Rotational levels of ²⁰⁵Tl²⁷Al up to J = 80

For the ³Σ⁻ state of ²⁰⁵Tl²⁷Al, with electron spin ignored, let ρ = r/(2.654 Å) > 0 be the scaled bond length and z = 1 − 1/ρ. At rotational quantum number J, in cm⁻¹,

H_J = 0.1004(−d²/dρ² + J(J + 1)/ρ²) + V, V = 130800z² − 170000z³ − 145000z⁴ − 629000z⁵ + 6600000z⁶.

The constant B = 0.1004 belongs to the reduced mass 23.843 u. V was fitted to CCSD(T)/def2-TZVPP energies from 2.39 to 3.14 Å (rms error 1 cm⁻¹ about its unrounded minimum) and made to keep a single well outside that range; the rounded numbers define H_J.

Bound the lowest eigenvalue E(J) for J ≤ 80, and the rotational constant B₀ = 0.1004⟨1/ρ²⟩ of the J = 0 state. All claims are about this model, not about experiment.

Bounds, including the coefficients of linear ones, the range of B₀'s percentage change and any figure marked "at least", are rounded outwards (lower ones down, upper ones up). Gaps and percentages come from the printed numbers.

By Sturm's theorem V ≥ 94800z² for all z < 1. The right side is Kratzer's potential, 94800/ρ² − 189600/ρ + 94800. Its 1/ρ² term joins the centrifugal one, leaving a Coulomb problem at any J. With g = 94800/0.1004 = 944223.108 and n = ½ + √(g + (J + ½)²),

E(J) ≥ 94800·(1 − g/n²).

At J = 0, n = 972.211561 and E ≥ 97.5; at J = 80, n = 975.540183 and E ≥ 742.6. The curve 95000(z − 0.0004)² − 1, also under V and with its own g = 946215.139, gives a lower bound β on the next level when n is raised by 1.

Trial functions ρ^p exp(−bρ) have rational moments. For J = 0 take p = 1139 and b = 1137, so that (2278 − k)⟨zᵏ⁺¹⟩ = (4 − 2k)⟨zᵏ⟩ + k⟨zᵏ⁻¹⟩ and ⟨z⟩ = 0.00176, ⟨z²⟩ = 0.000440717, ⟨z³⟩ = 1.543×10⁻⁶, ⟨z⁴⟩ = 5.80×10⁻⁷, ⟨z⁵⟩ = 1.69×10⁻⁹ and ⟨z⁶⟩ = 1.27×10⁻⁹. The kinetic energy is 0.1004·1137²/2277 = 57.0022 and ⟨V⟩ = 57.6457 − 0.2623 − 0.0841 − 0.0011 + 0.0084. The sum ε, rounded up below, is an upper bound, and with the variance σ² Temple's lower bound is ε − σ²/(β − ε).

J | Kratzer's bound | p | b | ε | σ² | β | Temple's bound
0 | 97.5 | 1139 | 1137 | 114.309 | 15.2 | 291.1 | 114.223
20 | 139.5 | 1138.35 | 1136 | 156.335 | 15.2 | 333 | 156.248
40 | 261.6 | 1137.4 | 1134 | 278.256 | 15.2 | 454.5 | 278.169
60 | 462.9 | 1135.2 | 1130 | 479.619 | 15.2 | 655.1 | 479.531
80 | 742.6 | 1130.65 | 1123 | 759.669 | 15.4 | 933.7 | 759.580

At J = 80 the gap between the bounds, relative to the rotational energy 645.4, is 2.6% with Kratzer's curve (200 ms) and 0.014% with Temple's (70 ms, given β). Mixing in the powers ρ^(p−2) to ρ^(p+2) gives [759.646056, 759.646104], or 7.4×10⁻⁶% (4 ms, given β, p and b), and with ρ^(p−4) to ρ^(p+4) the gap is 1.5×10⁻⁷% (6 ms). Those nine functions give 114.286761 ≤ E(0) ≤ 114.286762, 156.312781 ≤ E(20) ≤ 156.312782, 278.233564 ≤ E(40) ≤ 278.233565, 479.595546 ≤ E(60) ≤ 479.595547 and 759.646096 ≤ E(80) ≤ 759.646097.

H_J is linear in λ = J(J + 1), so E is a minimum of linear functions and concave in λ. It lies above the chord from λ = 0 to 6480, and below the line given by the J = 0 trial function, whose ⟨1/ρ²⟩ is 2274²/(2278·2277). For all 81 values of J at once,

114.286 + 0.099592λ ≤ E(J) ≤ 114.309 + 0.100092λ.

At J = 40 (λ = 1640) this reads 277.61688 ≤ E ≤ 278.45988. The chord loses 0.62 there, against 17 for Kratzer's curve.

B₀ is the slope at λ = 0, so it lies between the slopes of the chords on either side. The operator is just as well defined for the unphysical λ = ±¼. Thirteen functions give E ≥ 114.2617374545 at λ = −¼, E ≤ 114.2867610681 at 0 and E ≥ 114.3117846719 at ¼, so 0.100094415 ≤ B₀ ≤ 0.100094455. Zero-point motion thus changes the rotational constant of ²⁰⁵Tl²⁷Al by −0.3044% to −0.3043%. Dunham's first-order estimate, with ω = 2√(0.1004·130800) and a₁ = −170000/130800 − 2, is B + 3B²(1 + a₁)/ω = 0.10009657, too high by at least 2.1×10⁻⁶.

Concavity also makes the rigid rotor E(0) + B₀λ an upper bound. Its certified excess, beside the usual centrifugal estimate (0.1004²/130800)λ², is:

J | excess | estimate
20 | [0.013633, 0.013653] | 0.0135943
40 | [0.208036, 0.208105] | 0.207275
60 | [1.03677, 1.03693] | 1.03234
80 | [3.25247, 3.25274] | 3.2360

At J = 80 the estimate is too low by at least 0.016.

Gaps and ratios use the printed bounds unless stated. Intermediate decimals and uncertified values are each rounded from full precision.